Order of two Bloch levels at Γ in a tetragonal lattice with space group P4₂mc

A particle in the infinite continuum has H = −∇² + V, with

V = 0.1 C₁ + 0.2 C₂ − 0.1 C₃
C₁ = cos x + cos y
C₂ = cos x cos z − cos y cos z
C₃ = sin 2z

The coordinates are the phases bᵢ·r of the cell's reciprocal basis, so ∇² = ∂x² + ∂y² + 0.75∂z², with energies in units of ħ²b₁²/2m. Reciprocal vectors G = (h, j, l) have integer entries, and |G|² = h² + j² + 0.75l².

At Bloch vector k = (0, 0, 0), sector A is even under (x, y, z) → (y, x, z + π), and odd under (−y, −x, z + π). Sector B is even under (−x, y, z) and (−y, −x, z + π). Bound their lowest levels, E_A and E_B, and Δ = E_B − E_A.

Bounds and percentage ranges are rounded outwards (lower limits down, upper ones up). Percentages and bounds on Δ come from the printed numbers.

Term by term V ≥ −(0.1×2 + 0.2×2 + 0.1×1) = −0.7, and subdividing the cell proves V ≥ v = −0.441.

Sector A has symmetrized waves of kinetic energy 1, 1.75, 1.75, …, of which 13 are needed.

function | kinetic energy t | mean square
f₁ = sin x + sin y | 1 | 1
f₂ = sin x cos z − sin y cos z | 1.75 | 1/2
f₃ = sin(x + y) | 2 | 1/2
f₄ = sin(x − y) sin z | 2.75 | 1/4
f₅ = sin(x − y) cos z | 2.75 | 1/4
f₆ = sin 2x + sin 2y | 4 | 1
f₇ = sin x sin 2z + sin y sin 2z | 4 | 1/2
f₈ = sin x cos 2z + sin y cos 2z | 4 | 1/2
f₉ = sin 2x cos z − sin 2y cos z | 4.75 | 1/2
f₁₀ = sin(2x − y) − sin(x − 2y) | 5 | 1
f₁₁ = sin(2x − y) cos z + sin(x − 2y) cos z | 5.75 | 1/2
f₁₂ = sin(2x − y) cos 2z − sin(x − 2y) cos 2z | 8 | 1/2
f₁₃ = sin(x − y) sin 3z | 8.75 | 1/4

C₁f₁ = f₃ + (1/2) f₆
C₂f₁ = −f₅ + (1/2) f₉
C₃f₁ = f₇
Vf₁ = 0.1 f₃ − 0.2 f₅ + 0.05 f₆ − 0.1 f₇ + 0.1 f₉
C₁f₅ = (1/2) f₂ + (1/2) f₁₁
C₂f₅ = −(1/4) f₁ − (1/4) f₈ + (1/4) f₁₀ + (1/4) f₁₂
C₃f₅ = (1/2) f₄ + (1/2) f₁₃
Vf₅ = −0.05 f₁ + 0.05 f₂ − 0.05 f₄ − 0.05 f₈ + 0.05 f₁₀ + 0.05 f₁₁ + 0.05 f₁₂ − 0.05 f₁₃

So f₁ has energy θ = 1, and squared couplings (after normalization) w₃ = 0.1²/2 = 0.005, w₅ = 0.2²/4 = 0.01, w₆ = 0.05² = 0.0025, w₇ = 0.1²/2 = 0.005 and w₉ = 0.1²/2 = 0.005. Orthogonal to f₁ and f₅, H ≥ t + v ≥ 1.75 − 0.441 = 1.309. So E = 0.9811 is a lower bound if the Schur complement of H − E on f₁ and f₅ is nonnegative. Each other function lowers that by at most the product of its couplings over t + v − E, which leaves [[a, b], [b, c]], with
a = 0.0189 − 0.005/0.5779 − 0.0075/2.5779 − 0.005/3.3279 ≥ 0.00583
c = 0.442225 − 0.00125/0.3279 − 0.000625/1.3279 − 0.00125/2.5779 − 0.0025/3.5779 − 0.00125/4.3279 − 0.00125/6.5779 − 0.000625/7.3279 ≥ 0.43619
b = −0.05
As a > 0 and ac ≥ b², E_A ≥ 0.9811. From above, f₁ + u f₅ has energy (1 − 0.1 u + 0.6875 u²)/(1 + 0.25 u²), and u = 0.11 gives E_A ≤ 0.9944.

Sector B starts at t = 0, 1, 1.75, …, of which twelve are needed.

function | t | mean square
g₁ = 1 | 0 | 1
g₂ = cos x + cos y | 1 | 1
g₃ = cos x cos z − cos y cos z | 1.75 | 1/2
g₄ = cos x sin z − cos y sin z | 1.75 | 1/2
g₅ = cos x cos y | 2 | 1/4
g₆ = cos 2z | 3 | 1/2
g₇ = sin 2z | 3 | 1/2
g₈ = cos 2x + cos 2y | 4 | 1
g₉ = cos 2x cos z − cos 2y cos z | 4.75 | 1/2
g₁₀ = cos x cos y cos 2z | 5 | 1/8
g₁₁ = cos 2x cos 2z + cos 2y cos 2z | 7 | 1/2
g₁₂ = cos x sin 3z − cos y sin 3z | 7.75 | 1/2

C₁g₁ = g₂
C₂g₁ = g₃
C₃g₁ = g₇
Vg₁ = 0.1 g₂ + 0.2 g₃ − 0.1 g₇
C₁g₃ = (1/2) g₉
C₂g₃ = (1/2) g₁ − g₅ + (1/2) g₆ + (1/4) g₈ − g₁₀ + (1/4) g₁₁
C₃g₃ = (1/2) g₄ + (1/2) g₁₂
Vg₃ = 0.1 g₁ − 0.05 g₄ − 0.2 g₅ + 0.1 g₆ + 0.05 g₈ + 0.05 g₉ − 0.2 g₁₀ + 0.05 g₁₁ − 0.05 g₁₂

Here θ = 0, and w₂ = 0.1² = 0.01, w₃ = 0.2²/2 = 0.02 and w₇ = 0.1²/2 = 0.005. Keeping g₁ and g₃, with E = −0.0303 below 1 − 0.441:
a = 0.0303 − 0.01/0.5893 − 0.005/2.5893 ≥ 0.01139
c = 0.89015 − 0.00125/1.3393 − 0.01/1.5893 − 0.005/2.5893 − 0.0025/3.5893 − 0.00125/4.3393 − 0.005/4.5893 − 0.00125/6.5893 − 0.00125/7.3393 ≥ 0.87855
b = 0.1
As a > 0 and ac ≥ b², E_B ≥ −0.0303. From above, g₁ + u g₃ has energy (0.2 u + 0.875 u²)/(1 + 0.5 u²), and u = −0.11 gives E_B ≤ −0.0113.

So far −1.0247 ≤ Δ ≤ −0.9924, which already puts B lower. Now let P project on a sector's n functions of least kinetic energy, listed above or not. Ritz's upper bound ignores the rest. Schur's lower bound keeps the couplings to them, but lowers V to −0.441 among them. Aronszajn's lowers W = V + 0.441 ≥ 0 to WP(PWP)⁻¹PW, and also bounds the second level, which Temple's inequality needs.

sector | n | Ritz (upper) | Schur | Aronszajn | Temple | (upper − best lower)/splitting | time
A | 1 | 1.000 | 0.979 | 0.980 | 0.911 | 2.0% | 4 ms
A | 3 | 1.000 | 0.979 | 0.980 | 0.949 | 2.0% | 4 ms
A | 9 | 0.9868 | 0.9852 | 0.9852 | 0.9793 | 0.16% | 5 ms
A | 21 | 0.9854210 | 0.9854123 | 0.9854124 | 0.9853304 | 0.00085% | 6 ms
B | 1 | 0.000 | −0.034 | −0.032 | −0.059 | 3.2% | 5 ms
B | 4 | −0.0210 | −0.0232 | −0.0231 | −0.0265 | 0.21% | 5 ms
B | 10 | −0.022806 | −0.022856 | −0.022856 | −0.023042 | 0.0050% | 6 ms
B | 24 | −0.02285158 | −0.02285175 | −0.02285175 | −0.02285332 | 1.7×10⁻⁵% | 6 ms

Hence −1.00827275 ≤ Δ ≤ −1.00826398, and B is lower. Among all the levels at this k (uncertified), E_A is shared by bands 4 and 5 and E_B is band 1.

First-order perturbation theory gives Δ = −1. Second order gives 1 − 0.005/1 − 0.01/1.75 − 0.0075/3 − 0.005/3.75 ≈ 0.9854524 for A, which is provably too high, by 0.0031% to 0.0040% of |Δ|. For B it gives 0 − 0.01/1 − 0.02/1.75 − 0.005/3 ≈ −0.0230952, which is provably too low, by about 0.024% of |Δ|.

Against E_B ≈ −0.02285174 (from a more precise calculation), at n = 10 the Ritz value, −0.02280673, is 0.00004501 too high and the Schur bound, −0.02285588, is 0.00000414 too low. The omitted part of the state has mean kinetic energy 5.1 and mean potential −0.01 (uncertified), where the bound assumes −0.441. Giving every omitted function the least of their kinetic energies, 4.75, makes the Schur bound −0.02286196, which multiplies its error by 2.5. Using the floor −0.7 instead makes the Schur bound −0.02285875, which multiplies its error by 1.7.